Do 5dσ and 6hσ cross in BH⁵⁺?

An electron in ℝ³ has H = −½Δ − 5/r_A − 1/r_B in atomic units, with A and B fixed R apart. In ξ = (r_A+r_B)/R and η = (r_B−r_A)/R, the level 5dσ has axial angular momentum m = 0, 2 nodes in ξ and 2 nodes in η, and 6hσ has m = 0, no node in ξ and 5 nodes in η (the names are those of the united atom). Are their energies E(R) ever equal?

Bounds are rounded outwards (lower ones down, upper ones up). The column "apart by at least" and the percentage come from the printed bounds.

5dσ starts from charge 6's 5d as −18/25 − 0.02743R². 3sσ, 4pσ and 5dσ never cross, so at large R they end at −25/18 (n = 3 on A), −25/32 (n = 4 on A) and −1/2 (n = 5 on A), 5dσ with parabolic numbers n₁ = 2, n₂ = 2. There it is about −1/2 − 1/R.
6hσ starts from charge 6's 6h as −1/2 − 0.001295R². The levels 1sσ, 2pσ, … differ only in η nodes and never cross. At large R the first 5 go to A's n = 1 to 4 and B's n = 1, so 6hσ ends at −1/2 on A (in a tie B's state is lower, as it feels the larger neighbour), with n = 5 and parabolic numbers n₁ = 0, n₂ = 4. There it is about −1/2 − 1/R − 6/R².
These series put 5dσ lower at small R and 6hσ lower at large R.

With E = −2p²/R², 2r_Ar_B(H−E) is the sum of X = −∂(ξ²−1)∂ + p²(ξ²−1) − 6Rξ on ξ > 1 and Y = −∂(1−η²)∂ + p²(1−η²) − 4Rη on |η| < 1. 5dσ pairs X's third eigenvalue α with Y's third β, and 6hσ the lowest with the sixth. As α + β grows with p and vanishes at the level, a level is above a trial energy exactly when its α + β > 0 there. On Laguerre and Legendre series, X and Y are diagonal plus a sum of squares. Dropping the squares beyond a cut gives exact floors under α and β, and zeroing the coefficients beyond it gives ceilings.
At R = 5 and p = 2.7, 5dσ has α ≤ −16 and β ≤ 13, so α + β ≤ −3; 6hσ has α ≥ −34 and β ≥ 35, so α + β ≥ 1. So 5dσ < −2(2.7/5)² < 6hσ.
At R = 9 and p = 5, 5dσ has α ≥ −18 and β ≥ 19, so α + β ≥ 1; 6hσ has α ≤ −49.8 and β ≤ 47.6, so α + β ≤ −2.2. So 6hσ < −2(5/9)² < 5dσ.
Hence they cross between 5 and 9. At 9, cuts at N Laguerre and L Legendre terms give:
N | L | 6hσ | 5dσ | apart by at least | time
4 | 7 | [−1.07, −0.53] | [−0.65, −0.57] | overlap | 10 ms
4 | 9 | [−0.731, −0.650] | [−0.614, −0.597] | 0.036 | 10 ms
4 | 11 | [−0.689, −0.677] | [−0.603, −0.599] | 0.074 | 10 ms
5 | 13 | [−0.6791, −0.6788] | [−0.6006, −0.6005] | 0.0782 | 10 ms

Bisecting [5, 9], with cuts that enclose each level to 1/30 of their difference before rounding:
R | 5dσ | 6hσ | lower | N, L (each the larger of the two levels')
7 | [−0.6235, −0.6234] | [−0.6213, −0.6212] | 5dσ | 5, 13
8 | [−0.612, −0.610] | [−0.660, −0.657] | 6hσ | 5, 12
7.5 | [−0.618, −0.616] | [−0.642, −0.641] | 6hσ | 5, 12
7.2 | [−0.6208, −0.6207] | [−0.6298, −0.6295] | 6hσ | 5, 12
7.1 | [−0.6221, −0.6220] | [−0.6255, −0.6254] | 6hσ | 5, 13
7.05 | [−0.62276, −0.62274] | [−0.62336, −0.62334] | 6hσ | 5, 13
7.02 | [−0.6232, −0.6231] | [−0.6221, −0.6220] | 5dσ | 5, 13
7.04 | [−0.622884, −0.622883] | [−0.622922, −0.622920] | 6hσ | 6, 14
A crossing lies in [7.02, 7.04], a range of 0.28%. The product RE falls as R grows, by the virial theorem, so the energy there is between 7.04×(−0.62289)/7.02 ≥ −0.6247 and 7.02×(−0.62316)/7.04 ≤ −0.6213, using long cuts for 5dσ's floor at 7.04 and its ceiling at 7.02.

There, uncertified, 5dσ has kinetic energy 0.526, ⟨ξ⟩ = 1.68 and ⟨η⟩ = 0.38 in its eigenfunctions of X and Y, and 6hσ has 0.920, 1.31 and −0.22, so the slopes differ by 0.394/7.02 ≈ 0.056. Both have m = 0, yet the non-crossing rule fails, because α is a further conserved quantity: about −16.4 for 5dσ and −40.9 for 6hσ.

Since RE falls, on a stretch [x, y] the difference 5dσ − 6hσ is at least (y × 5dσ's floor at y − x × 6hσ's ceiling at x)/y:
on [19.2, 20], (19.2×0.576 − 20×0.549)/20 ≥ 0.00396;
on [18.34, 19.2], (18.34×0.582 − 19.2×0.551)/19.2 ≥ 0.00493;
on [17.39, 18.34], (17.39×0.589 − 18.34×0.553)/18.34 ≥ 0.00549;
on [16.4, 17.39], (16.4×0.598 − 17.39×0.556)/17.39 ≥ 0.00795;
on [15.2, 16.4], (15.2×0.613 − 16.4×0.559)/16.4 ≥ 0.00914;
on [13.8, 15.2], (13.8×0.633 − 15.2×0.564)/15.2 ≥ 0.0106;
on [12.1, 13.8], (12.1×0.661 − 13.8×0.569)/13.8 ≥ 0.0105;
on [9, 9.2], (9×0.678 − 9.2×0.599)/9.2 ≥ 0.0642.
With 2 more such stretches, not shown, that excludes a crossing from 9 to 20.